Sturmian bounds for Be₂H₄¹¹⁺ as a piece of the simple cubic lattice

Nuclei 1–6, of charges 1, 4, 1, 1, 4, 1, are fixed at (0,0,1), (1,0,1), (1,1,0), (1,1,1), (2,1,1) and (3,1,1), in units of 0.5. An electron in ℝ³, at distances r₁, …, r₆ from them, has H = −½Δ − 1/r₁ − 4/r₂ − 1/r₃ − 1/r₄ − 4/r₅ − 1/r₆ in atomic units. We enclose its ground energy E.

Bounds are rounded outwards (lower ones down, upper ones up), and the ratios Mv/v up for E's lower bound and down for its upper one. Gaps and percentages of −E come from the printed bounds.

The point group is C₁, and no two sites are equivalent. The table gives the distances Rᵢⱼ, the potential of the other charges Zⱼ, and ⟨H⟩ (rounded up) in each nucleus's own 1s orbital. Distances, overlaps and matrices are shown rounded, but used unrounded.
site | to 1 | to 2 | to 3 | to 4 | to 5 | to 6 | Σ Zⱼ/Rᵢⱼ | 1s energy
1 | 0 | 0.5 | 0.866 | 0.707 | 1.12 | 1.58 | 14.8 | −9.01
2 | 0.5 | 0 | 0.707 | 0.5 | 0.707 | 1.12 | 12.0 | −19.6
3 | 0.866 | 0.707 | 0 | 0.5 | 0.707 | 1.12 | 15.4 | −9.48
4 | 0.707 | 0.5 | 0.5 | 0 | 0.5 | 1 | 20.4 | −10.1
5 | 1.12 | 0.707 | 0.707 | 0.5 | 0 | 0.5 | 12.0 | −19.6
6 | 1.58 | 1.12 | 1.12 | 1 | 0.5 | 0 | 14.1 | −8.83
Site 2 gives E ≤ −19.6, and merging all 12 units of charge gives E ≥ −72.

In the inner product of −½Δ + k²/2, k/rᵢ = Σₙ Pᵢₙ/n, where Pᵢₙ projects on the n² Sturmians of shell n about site i (hydrogen orbitals, all with exponent k). So H ≥ −k²/2 exactly when K = Σ ZᵢPᵢₙ/n is at most k (Birman–Schwinger). Past shell N, replacing 1/n by 1/(N+1) raises K and gives a lower bound on E, while replacing it by 0 gives an upper bound. As Σₙ Pᵢₙ = 1, either leaves a finite matrix.

For N = 1, K ≤ 6 + ½Σ ZᵢPᵢ₁, and that sum's nonzero eigenvalues are those of Mᵢⱼ = S(Rᵢⱼ)Zⱼ, with the overlap S(R) = (1+kR)e^(−kR). For a positive v, the top one lies between the least and greatest (Mv)ᵢ/vᵢ (Collatz–Wielandt). At k = 8.2, S(0.5) = 0.085, S(0.707) = 0.021, S(0.866) = 0.0067, S(1) = 0.0025, S(1.12) = 0.0011 and the rest are under 0.0005. Here are M and a v:
M | 1 | 2 | 3 | 4 | 5 | 6 | v | Mv/v
1 | 1 | 0.338 | 0.007 | 0.021 | 0.004 | <0.001 | 1 | 1.370
2 | 0.085 | 4 | 0.021 | 0.085 | 0.082 | 0.001 | 1 | 4.274
3 | 0.007 | 0.082 | 1 | 0.085 | 0.082 | 0.001 | 1 | 1.258
4 | 0.021 | 0.338 | 0.085 | 1 | 0.338 | 0.003 | 1 | 1.784
5 | 0.001 | 0.082 | 0.021 | 0.085 | 4 | 0.085 | 1 | 4.274
6 | <0.001 | 0.004 | 0.001 | 0.003 | 0.338 | 1 | 1 | 1.346
So K ≤ 6 + 4.274/2 ≤ 8.2, and E ≥ −33.62.
For the upper bound, K ≥ Σ ZᵢPᵢ₁. At k = 4.8, S(0.5) = 0.308, S(0.707) = 0.148, S(0.866) = 0.081, S(1) = 0.048, S(1.12) = 0.030 and S(1.58) = 0.0043. Here are M and a v:
M | 1 | 2 | 3 | 4 | 5 | 6 | v | Mv/v
1 | 1 | 1.234 | 0.081 | 0.148 | 0.119 | 0.004 | 1 | 5.438
2 | 0.308 | 4 | 0.148 | 0.308 | 0.590 | 0.030 | 3 | 4.957
3 | 0.081 | 0.590 | 1 | 0.308 | 0.590 | 0.030 | 1 | 5.267
4 | 0.148 | 1.234 | 0.308 | 1 | 1.234 | 0.048 | 2 | 4.953
5 | 0.030 | 0.590 | 0.148 | 0.308 | 4 | 0.308 | 3 | 4.957
6 | 0.004 | 0.119 | 0.030 | 0.048 | 1.234 | 1 | 1 | 5.187
So K reaches 4.953 ≥ 4.8, and E ≤ −11.52.

More shells, with k tuned, give these bounds in interval arithmetic.
N | functions | tail 12/(N+1) | lower | upper | gap/(−E) | time
1 | 6 | 6 | −32.5 | −12.0 | 96% | 60 ms
2 | 30 | 4 | −24.3 | −16.3 | 37% | 30 ms
3 | 84 | 3 | −22.4 | −19.5 | 14% | 40 ms
4 | 180 | 12/5 | −21.9 | −20.7 | 5.6% | 70 ms
6 | 546 | 12/7 | −21.63 | −21.25 | 1.8% | 0.5 s
8 | 1224 | 4/3 | −21.56 | −21.37 | 0.89% | 4.2 s
9 | 1710 | 6/5 | −21.54 | −21.40 | 0.65% | 7.1 s
From N = 6 to 9 the gap falls like N^−2.5. The upper bound passes site 2's −19.6 by N = 4. An uncertified Ritz calculation in 330 Gaussians gives −21.49.

A cut only misprices the weight beyond it. Here, uncertified, are the N = 9 trial state's weights ⟨Pᵢₙ⟩ in percent, the Gaussians' ⟨1/rᵢ⟩ = −∂E/∂Zᵢ, and the same derivative of the N = 2 lower bound.
site | n=1 | 2 | 3 | 4 | 5 | n>5 | ⟨1/rᵢ⟩ | at N=2
1 | 2.9 | 16.3 | 31.1 | 23.5 | 11.0 | 15.2 | 1.40 | 2.12
2 | 42.5 | 24.7 | 17.8 | 8.2 | 2.4 | 4.4 | 2.89 | 3.99
3 | 4.1 | 22.5 | 40.9 | 19.8 | 3.5 | 9.2 | 1.59 | 2.09
4 | 20.4 | 45.2 | 23.1 | 4.3 | 2.8 | 4.2 | 2.35 | 2.57
5 | 41.2 | 24.3 | 18.6 | 8.8 | 2.6 | 4.5 | 2.84 | 3.95
6 | 2.1 | 13.1 | 28.5 | 25.7 | 13.8 | 16.8 | 1.32 | 2.09
So ⟨−½Δ⟩ ≈ −21.49 + 1.40 + 4×2.89 + 1.59 + 2.35 + 4×2.84 + 1.32 ≈ 8.1. Cutting only some sites from 6 shells to 2 drops the lower bound from −21.63 to −22.26 for {5} (2.9% of −E), −22.24 for {2} (2.9%), −22.00 for {6} (1.7%), −21.96 for {1} (1.5%), −21.84 for {3} (0.98%) and −21.73 for {4} (0.47%).

Taking one nucleus away, with the others fixed, releases its repulsion less the rise in E:
removed | N | new E | repulsion lost | net energy released
1 | 8 | [−20.22, −20.06] | [14.77, 14.78] | [13.29, 13.60]
2 | 8 | [−14.26, −14.12] | [47.86, 47.87] | [40.44, 40.73]
3 | 10 | [−19.962, −19.869] | [15.36, 15.37] | [13.68, 13.94]
4 | 8 | [−19.30, −19.11] | [20.41, 20.42] | [17.98, 18.32]
5 | 8 | [−14.35, −14.20] | [47.86, 47.87] | [40.52, 40.82]
6 | 8 | [−20.29, −20.14] | [14.10, 14.11] | [12.70, 13.00]
These bounds don't decide whether losing 2 or 5 releases most.